Ising model on the maple-leaf lattice, with J₁, J₁′, J₁″, J₂′, J₃′ and h

The infinite maple-leaf lattice consists of the integer points (x, y) with x + 3y not divisible by 7, with metric R² = x² + xy + y². Each site has a spin σ = ±1, and H = Σ J σᵢσⱼ − Σ h σᵢ, counting each pair once, with couplings labelled by symmetry class.

class | R² | example | pairs per site
1 | 1 | (1,0) to (2,0) | 1
1′ | 1 | (1,0) to (0,1) | 1
1″ | 1 | (0,1) to (1,1) | 1/2
2′ | 3 | (2,0) to (0,1) | 1
3′ | 4 | (0,1) to (2,1) | 1

Bound the ground-state energy per site, E₀, for (J₁, J₁′, J₁″, J₂′, J₃′, h) = (3, 1, 1, 1, −1, 8), (−6, −1, −1, 6, 2, 10), (10, −1, −2, 1, −2, 1), (8, 9, 4, 2, 1, 16), (6, 2, 6, 2, 1, 6) and (10, 7, 5, 5, 1, 46).

With spatial averages M = ⟨σ⟩ and C = ⟨σᵢσⱼ⟩, the energy per site is E = J₁C₁ + J₁′C₁′ + (1/2)J₁″C₁″ + J₂′C₂′ + J₃′C₃′ − hM. An inequality that holds in every state of a small cluster can be averaged over all the cluster's symmetry images. That makes it a linear constraint on these moments in any configuration, periodic or not. Below, a, b, c, … are the values on a cluster's sites, in order, and brackets give the classes of their pairs. Each step adds a constraint that the last optimum violates, and minimizes E again. The steps were picked from a wider search, with the final certificate known.

For (3, 1, 1, 1, −1, 8), E = −8M + 3C₁ + C₁′ + (1/2)C₁″ + C₂′ − C₃′. Term by term, E ≥ −29/2 at the moments (M, C₁, C₁′, C₁″, C₂′, C₃′) = (1, −1, −1, −1, −1, 1).
On the pair a (1,0), b (2,0) [in class 1], L₁ = ⟨(1−a)(1−b)⟩ = 1 − 2M + C₁ ≥ 0. It was −2 at the last optimum; now linear programming gives E ≥ −17/2 at (1, 1, −1, −1, −1, 1).
On (2,0), (0,1) [in class 2′], L₂ = ⟨(1−a)(1−b)⟩ = 1 − 2M + C₂′ ≥ 0. It was −2; now E ≥ −13/2 at (1, 1, −1, −1, 1, 1).
On (0,1), (1,1) [in class 1″], L₃ = ⟨(1−a)(1−b)⟩ = 1 − 2M + C₁″ ≥ 0. It was −2, but (0, −1, −1, −1, −1, 1) still reaches −13/2.
On the equilateral triangle a (1,0), b (2,0), c (1,1) [all pairs in class 1], ⟨(a+b+c)²⟩ = 3 + 6C₁ ≥ 1, as the sum is odd, so L₄ = 1 + 3C₁ ≥ 0. It was −2; now E ≥ −37/6 at (1/3, −1/3, −1, −1/3, −1/3, 1).
On (1,0), (0,1) [in class 1′], L₅ = ⟨(1−a)(1−b)⟩ = 1 − 2M + C₁′ ≥ 0. It was −2/3; now E ≥ −11/2 at (1/3, −1/3, −1/3, −1/3, −1/3, 1).
On the rhombus a (1,0), b (2,0), c (0,1), d (1,1) [ab, ad, bd in class 1; ac in 1′; cd in 1″; bc in 2′], ⟨(a+b+c+d−1)²⟩ = 5 − 8M + 6C₁ + 2C₁′ + 2C₁″ + 2C₂′ ≥ 1, so L₆ = 2 − 4M + 3C₁ + C₁′ + C₁″ + C₂′ ≥ 0. It was −4/3; now E ≥ −5 at (1/2, 0, 0, 0, 0, 1).
The certificate is E + 5 = (15/8)L₁ + (5/8)L₂ + (1/8)L₃ + (5/8)L₅ + (3/8)L₆ + (1 − C₃′), in which no term is negative. From above, a search of periodic cells suggests σ = −1 only at (0,−1), (2,−1), (0,1), (2,1), (0,3), (0,5), with periods (6,−2), (2,4) (24-site cell). Per cell 12 of 24, 12 of 24, 6 of 12, 12 of 24 and 0 of 24 pairs are antiparallel, which matches the optimum, so E₀ = −5.
Relative to the ordering energy (a uniformly random configuration’s energy minus this one’s), 5, the gap went 190%, 70%, 30%, 30%, 23%, 10%, 0, and dropping one constraint reopens it to 50% (L₁), 17% (L₂), 3.3% (L₃), 17% (L₅) or 10% (L₆). For general couplings the multipliers are (2J₁ − 6J₁′ − 3J₁″ − 6J₂′ + 3h)/8 on L₁, (6J₂′ + h − 2J₁ − 2J₁′ − J₁″)/8 on L₂, (3J₁″ + h − 2J₁ − 2J₁′ − 2J₂′)/8 on L₃, (6J₁′ + h − 2J₁ − J₁″ − 2J₂′)/8 on L₅, (2J₁ + 2J₁′ + J₁″ + 2J₂′ − h)/8 on L₆ and −J₃′ on (1 − C₃′). Varying h alone, the proof holds for 7 ≤ h ≤ 11. Above 11 the structure is beaten by σ = +1 everywhere, with moments (1, 1, 1, 1, 1, 1).

For (−6, −1, −1, 6, 2, 10), E = −10M − 6C₁ − C₁′ − (1/2)C₁″ + 6C₂′ + 2C₃′. With L₁ to L₆, E ≥ −31/2 at (0, 1, 1, 1, −1, −1).
On (1,0), (2,0), (0,1) [ab in 1; ac in 1′; bc in 2′], (b+c−a)² ≥ 1 gives L₇ = 1 − C₁ − C₁′ + C₂′ ≥ 0. It was −2; now E ≥ −27/2 at (1, 1, 1, 1, 1, −1).
On (0,1), (2,1) [in class 3′], L₈ = ⟨(1−a)(1−b)⟩ = 1 − 2M + C₃′ ≥ 0. It was −2, but (0, 1, −1, 1, −1, −1) still reaches −27/2.
On (2,−1), (0,1), (2,1) [all pairs in class 3′], (a+b+c)² ≥ 1 gives L₉ = 1 + 3C₃′ ≥ 0. It was −2; now E ≥ −73/6 at (1/3, 1, −1/3, 1, −1/3, −1/3).
On (2,0), (0,1), (1,1) [ac in 1; bc in 1″; ab in 2′], (a+b−c)² ≥ 1 gives L₁₀ = 1 − C₁ − C₁″ + C₂′ ≥ 0. It was −4/3; now E ≥ −23/2 at (1/3, 1, −1/3, −1/3, −1/3, −1/3).
On a (2,−1), b (1,0), c (0,1), d (2,1) [bc in 1′; ab in 1″; bd in 2′; ac, ad, cd in 3′], ⟨(a+b+c+d−1)²⟩ = 5 − 8M + 2C₁′ + 2C₁″ + 2C₂′ + 6C₃′ ≥ 1, so L₁₁ = 2 − 4M + C₁′ + C₁″ + C₂′ + 3C₃′ ≥ 0. It was −4/3; now E ≥ −11 at (1/2, 1, 0, 0, 0, 0).
The certificate is E + 11 = (27/8)L₂ + (11/8)L₇ + (7/8)L₈ + (7/8)L₁₀ + (3/8)L₁₁ + (15/4)(1 − C₁). Take σ = −1 only at (0,−1), (5,0), (0,1), (0,2), (2,2), (3,2), with periods (6,−2), (2,4) (24-site cell). Per cell 0 of 24, 12 of 24, 6 of 12, 12 of 24 and 12 of 24 pairs are antiparallel, which matches the optimum, so E₀ = −11.
Relative to the ordering energy, 11, the gap went 41%, 23%, 23%, 11%, 4.5%, 0, and dropping one constraint reopens it to 20% (L₇), 11% (L₈), 11% (L₁₀) or 4.5% (L₁₁). Dropping just L₂ costs nothing. As C₁′ = (1/4)L₂ − (3/4)L₇ − (3/4)L₈ + (1/4)L₁₀ + (1/4)L₁₁ + (1/2)(1 − C₁), any configuration within ε of E₀ has −(6/7)ε ≤ C₁′ ≤ (2/3)ε.

For (10, −1, −2, 1, −2, 1), E = −M + 10C₁ − C₁′ − C₁″ + C₂′ − 2C₃′. With L₁ to L₁₁, E ≥ −8 at (1/3, −1/3, 1, 1, −1/3, 1).
On (1,0), (0,1), (2,1) [ab in 1′; ac in 2′; bc in 3′], (a−b+c)² ≥ 1 gives L₁₂ = 1 − C₁′ + C₂′ − C₃′ ≥ 0. It was −4/3; now E ≥ −20/3 at (1/3, −1/3, 1, 1, 1, 1).
On (1,0), (0,1), (1,1) [ac in 1; ab in 1′; bc in 1″], (a−b+c)² ≥ 1 gives L₁₃ = 1 + C₁ − C₁′ − C₁″ ≥ 0. It was −4/3, but (1/3, −1/3, −1/3, 1, −1/3, 1) still reaches −20/3.
On (0,1), (1,1), (2,1) [bc in 1′; ab in 1″; ac in 3′], (b+c−a)² ≥ 1 gives L₁₄ = 1 + C₁′ − C₁″ − C₃′ ≥ 0. It was −4/3; now E ≥ −6 at (1/3, −1/3, 1/3, 1/3, 1/3, 1).
On the sites of L₆, ⟨(a+b−c+d−1)²⟩ = 5 − 4M + 6C₁ − 2C₁′ − 2C₁″ − 2C₂′ ≥ 1, so L₁₅ = 2 − 2M + 3C₁ − C₁′ − C₁″ − C₂′ ≥ 0. It was −2/3; now E ≥ −52/9 at (1/3, −1/3, 1/9, 5/9, −1/3, 5/9).
The certificate is E + 52/9 = (1/6)L₁ + (53/18)L₄ + (4/3)L₁₂ + (2/3)L₁₄ + (1/3)L₁₅. Take σ = −1 only where x − 4y ≡ 1, 6, 9, 11, 17, 19 mod 21 (18-site cell). Per cell 12 of 18, 8 of 18, 4 of 9, 8 of 18 and 0 of 18 pairs are antiparallel, and the moments are (1/3, −1/3, 1/9, 1/9, 1/9, 1), so E₀ = −52/9.
Relative to the ordering energy, 52/9, the gap went 38%, 15%, 15%, 3.8%, 0, and dropping one constraint reopens it to 100% (L₄), 21% (L₁₂), 15% (L₁₄) or 3.8% (L₁₅). Dropping just L₁ costs nothing. The simpler choice of σ = −1 only where 2x − y ≡ 1, 6, 9, 10, 11, 12 mod 14 (12-site cell) has moments (0, −1/3, 1/3, 1/3, 1/3, 1), so the certificate's nonzero term is L₁ = 2/3, and it lies (1/6)·(2/3) = 1/9 above the lower bound.

For (8, 9, 4, 2, 1, 16), E = −16M + 8C₁ + 9C₁′ + 2C₁″ + 2C₂′ + C₃′. With L₁ to L₁₅, E ≥ −12 at (0, −1/3, −1, −1, 1, −1/3).
On the sites of L₁₃, (a+b+c)² ≥ 1 gives L₁₆ = 1 + C₁ + C₁′ + C₁″ ≥ 0. It was −4/3, but (0, −1/3, −1, 1/3, −1/3, −1/3) still reaches −12.
On the sites of L₁₂, (a+b+c)² ≥ 1 gives L₁₇ = 1 + C₁′ + C₂′ + C₃′ ≥ 0. It was −2/3; now E ≥ −34/3 at (1/9, −1/3, −7/9, 1/9, 1/9, −1/3).
On a (1,0), b (0,1), c (1,1), d (2,1) [ac in 1; ab, cd in 1′; bc in 1″; ad in 2′; bd in 3′], ⟨(a+b+c+d−1)²⟩ = 5 − 8M + 2C₁ + 4C₁′ + 2C₁″ + 2C₂′ + 2C₃′ ≥ 1, so L₁₈ = 2 − 4M + C₁ + 2C₁′ + C₁″ + C₂′ + C₃′ ≥ 0. It was −4/9; now E ≥ −98/9 at (1/9, −1/3, −7/9, 1/9, 1/9, 1/9).
The certificate is E + 98/9 = (14/9)L₄ + 4L₅ + (1/3)L₆ + (2/3)L₁₄ + (2/3)L₁₆ + (5/3)L₁₈. Take σ = −1 only where 2x − y ≡ 1, 2, 6, 8, 12, 13, 17, 18 mod 21 (18-site cell). Per cell 12 of 18, 16 of 18, 4 of 9, 8 of 18 and 8 of 18 pairs are antiparallel, which matches the optimum, so E₀ = −98/9.
Relative to the ordering energy, 98/9, the gap went 10%, 10%, 4.1%, 0, and dropping one constraint reopens it to 11% (L₄), 16% (L₅), 4.1% (L₆), 4.1% (L₁₄), 4.1% (L₁₆) or 4.1% (L₁₈). For general couplings the multipliers are (6J₁ + 2J₁′ − 4J₁″ − 8J₂′ + 10J₃′ − h)/18 on L₄, (h − 4J₂′)/2 on L₅, (J₁″ + 2J₂′ + h − 2J₁′ − 4J₃′)/6 on L₆, (2J₁′ − J₁″ + 4J₂′ − 2J₃′ − h)/6 on L₁₄, (2J₁′ + 2J₁″ − 2J₂′ − 2J₃′ − h)/6 on L₁₆ and (2J₁′ − J₁″ + 4J₂′ + 4J₃′ − h)/6 on L₁₈. Varying h alone, the proof holds for 14 ≤ h ≤ 20. Below 14 the structure is beaten by σ = −1 only where 2x − y ≡ 1, 2, 5, 6, 10, 11 mod 14 (12-site cell), with moments (0, −1/3, −1, 1/3, 1/3, −1/3). Above 20 it is beaten by σ = −1 only where 2x − y ≡ 1, 6 mod 7 (6-site cell), with moments (1/3, −1/3, −1/3, 1, −1/3, −1/3).

For (6, 2, 6, 2, 1, 6), E = −6M + 6C₁ + 2C₁′ + 3C₁″ + 2C₂′ + C₃′. With L₁ to L₁₈, E ≥ −17/3 at (−1/6, −1/3, 1/3, −1, −1, −1/3).
On a (2,0), b (0,1), c (1,1), d (2,1) [ac in 1; cd in 1′; ad, bc in 1″; ab in 2′; bd in 3′], ⟨(a+b+c+d−1)²⟩ = 5 − 8M + 2C₁ + 2C₁′ + 4C₁″ + 2C₂′ + 2C₃′ ≥ 1, so L₁₉ = 2 − 4M + C₁ + C₁′ + 2C₁″ + C₂′ + C₃′ ≥ 0. It was −2/3; now E ≥ −5 at (−1/6, −1/3, 0, −2/3, −1, 0).
On a (1,0), b (2,0), c (0,1), d (1,1), e (2,1) [ab, ad, bd in 1; ac, de in 1′; be, cd in 1″; ae, bc in 2′; ce in 3′], ⟨(a+b+c+d+e)²⟩ = 5 + 6C₁ + 4C₁′ + 4C₁″ + 4C₂′ + 2C₃′ ≥ 1, so L₂₀ = 2 + 3C₁ + 2C₁′ + 2C₁″ + 2C₂′ + C₃′ ≥ 0. It was −7/3; now E ≥ −40/9 at (1/9, −1/3, 1/9, −7/9, 1/9, 1/9).
The certificate is E + 40/9 = (1/3)L₃ + (7/9)L₄ + (2/3)L₆ + (2/3)L₁₉ + (1/3)L₂₀. Take σ = −1 only where x − 4y ≡ 1, 2, 4, 5, 11, 12, 13, 20 mod 21 (18-site cell). Per cell 12 of 18, 8 of 18, 8 of 9, 8 of 18 and 8 of 18 pairs are antiparallel, which matches the optimum, so E₀ = −40/9.
Relative to the ordering energy, 40/9, the gap went 28%, 13%, 0, and dropping one constraint reopens it to 1.3% (L₃), 14% (L₄), 20% (L₆), 5.0% (L₁₉) or 13% (L₂₀). For general couplings the multipliers are (4J₁″ + 4J₂′ − 8J₁′ − 8J₃′ − h)/6 on L₃, (6J₁ − 8J₁′ + J₁″ − 8J₂′ + 10J₃′ − h)/18 on L₄, (2J₁′ − J₁″ + 2J₂′ − 4J₃′ + h)/6 on L₆, J₁′ − J₂′ on L₁₆, (2J₁′ − J₁″ − 4J₂′ + 8J₃′ + h)/6 on L₁₉ and (J₁″ + 4J₂′ − 2J₁′ − 2J₃′ − h)/6 on L₂₀. Varying J₁′ alone, the proof holds for 2 ≤ J₁′ ≤ 9/4.

For (10, 7, 5, 5, 1, 46), E = −46M + 10C₁ + 7C₁′ + (5/2)C₁″ + 5C₂′ + C₃′. With L₁ to L₂₀, E ≥ −23 at (1/2, 0, 0, 0, 0, 0).
On the sites of L₂₀, ⟨(a+b+c+d+e−2)²⟩ = 9 − 20M + 6C₁ + 4C₁′ + 4C₁″ + 4C₂′ + 2C₃′ ≥ 1, so L₂₁ = 4 − 10M + 3C₁ + 2C₁′ + 2C₁″ + 2C₂′ + C₃′ ≥ 0. It was −1; now E ≥ −45/2 at (3/5, 1/5, 1/5, 1/5, 1/5, 1/5).
On a (2,−1), b (1,0), c (2,0), d (0,1), e (1,1), f (2,1) [bc, be, ce in 1; ac, bd, ef in 1′; ab, cf, de in 1″; ae, bf, cd in 2′; ad, af, df in 3′], ⟨(a+b+c+d+e+f−3)²⟩ = 15 − 36M + 6C₁ + 6C₁′ + 6C₁″ + 6C₂′ + 6C₃′ ≥ 1, so L₂₂ = 7 − 18M + 3C₁ + 3C₁′ + 3C₁″ + 3C₂′ + 3C₃′ ≥ 0. It was −4/5; now E ≥ −401/18 at (5/9, 1/9, 1/9, 1/9, 1/9, 5/9).
The certificate is E + 401/18 = (26/3)L₁ + (23/6)L₂ + (4/3)L₃ + (35/6)L₅ + (1/6)L₂₁ + (5/18)L₂₂. Take σ = −1 only where x − 4y ≡ 2, 4, 10, 12 mod 21 (18-site cell). Per cell 8 of 18, 8 of 18, 4 of 9, 8 of 18 and 4 of 18 pairs are antiparallel, which matches the optimum, so E₀ = −401/18.
Relative to the ordering energy, 401/18, the gap went 3.2%, 1.0%, 0, and dropping one constraint reopens it to 9.4% (L₁), 7.0% (L₂), 7.0% (L₃), 11% (L₅), 0.25% (L₂₁) or 1.0% (L₂₂). As C₁′ = 1/9 − (2/3)L₁ − (1/3)L₂ − (1/3)L₃ + (2/3)L₅ + (1/3)L₂₁ − (1/9)L₂₂, any configuration within ε of E₀ has 1/9 − (2/5)ε ≤ C₁′ ≤ 1/9 + 2ε.

The searches whose results were kept took 0.2 s.